Relaxation rate of a birth–death process with stimulated and spontaneous emission

A count n = 0, 1, 2, … rises by one at rate b(n) = 4n/(n + 2) + 0.25(n + 1) (saturating self-activation + stimulated and spontaneous emission) and falls by one at rate d(n) = 2n (decay). Bound the generator's gap Δ, with no cut-off on n.

Bounds are rounded outwards (lower ones down, upper ones up), and the constant B in Hardy's inequality is rounded up. Percentages come from the printed bounds.

For any observable f, the differences f(n+1) − f(n) decay under a tridiagonal matrix whose row n is −d(n), a(n) = b(n) + d(n+1), −b(n+1). Constants drop out, so its lowest level is Δ. A positive trial vector with successive ratios v(n) gives Chen's Barta-type bound Δ ≥ inf κ(n), κ = a(n) − d(n)/v(n−1) − b(n+1)v(n).
With v = 1, κ = (7n² + 35n + 10)/[4(n + 2)(n + 3)], and runs 5/12, 13/12, 1.35, 89/60, 131/84, 45/28, …. Its least value is at n = 0, so Δ ≥ 5/12.

From π(n+1)/π(n) = b(n)/d(n+1), the equilibrium π runs 0.815, 0.102, 0.047, 0.021, 0.0091, 0.0036, …, with median 0. Hardy's inequality gives Δ ≥ 1/(4B), where B is the largest product of a tail's probability and the resistance Σ1/(πb) between it and the median. From the unrounded π, the largest is 0.1846 × 4.906 for n ≥ 1. So Δ ≥ 1/(4 × 0.906) ≥ 0.275.

To force κ ≥ x, take p(n) = b(n+1)v(n) from the pivots p(n) = a(n) − x − b(n)d(n)/p(n−1):
n | b | d | a | p at x = 0.89, rounded down | at 0.91, up
0 | 0.25 | 0 | 2.25 | 1.36 | 1.34
1 | 11/6 | 2 | 35/6 | 2.24 | 2.19
2 | 2.75 | 4 | 8.75 | 2.94 | 2.82
3 | 3.4 | 6 | 11.4 | 3.57 | 3.26
4 | 47/12 | 8 | 167/12 | 4.24 | 3.4
5 | 61/14 | 10 | 229/14 | 5.19 | 2.64
6 | 4.75 | 12 | 18.75 | – | −3.75
As p(5) ≥ b(6), continue with v = 1. Then κ(6 + j) − 0.89 ≥ (43j² + 731j + 2696)/[50(j + 8)(j + 9)] ≥ 0, so Δ ≥ 0.89. The pivot −3.75 shows that a finite block has a level at or below 0.91, so Δ ≤ 0.91.

The same two tests, with x optimized:
pivots kept | tail v | Δ ≥ | Δ ≤ | width over the best upper bound | seconds
2 | 1 | 0.707 | 1.42 | 79% | 0.08
4 | 1 | 0.873 | 1.000 | 14% | 0.09
6 | 1 | 0.8968 | 0.917 | 2.2% | 0.08
7 | 1 | 0.89883 | 0.9062 | 0.82% | 0.08
9 | 1 | 0.899621 | 0.90043 | 0.090% | 0.08
11 | 1 | 0.899685 | 0.899759 | 0.0082% | 0.07
13 | 1 | 0.899690 | 0.899696 | <0.001% | 0.08

So 0.899690 ≤ Δ ≤ 0.899696, a width of under 0.001% of the upper bound. Hardy reaches 31% of that bound, and v = 1 reaches 46%. The test function n has ⟨b⟩/Var n ≈ 0.653/0.692, about 1.05 times that bound (uncertified).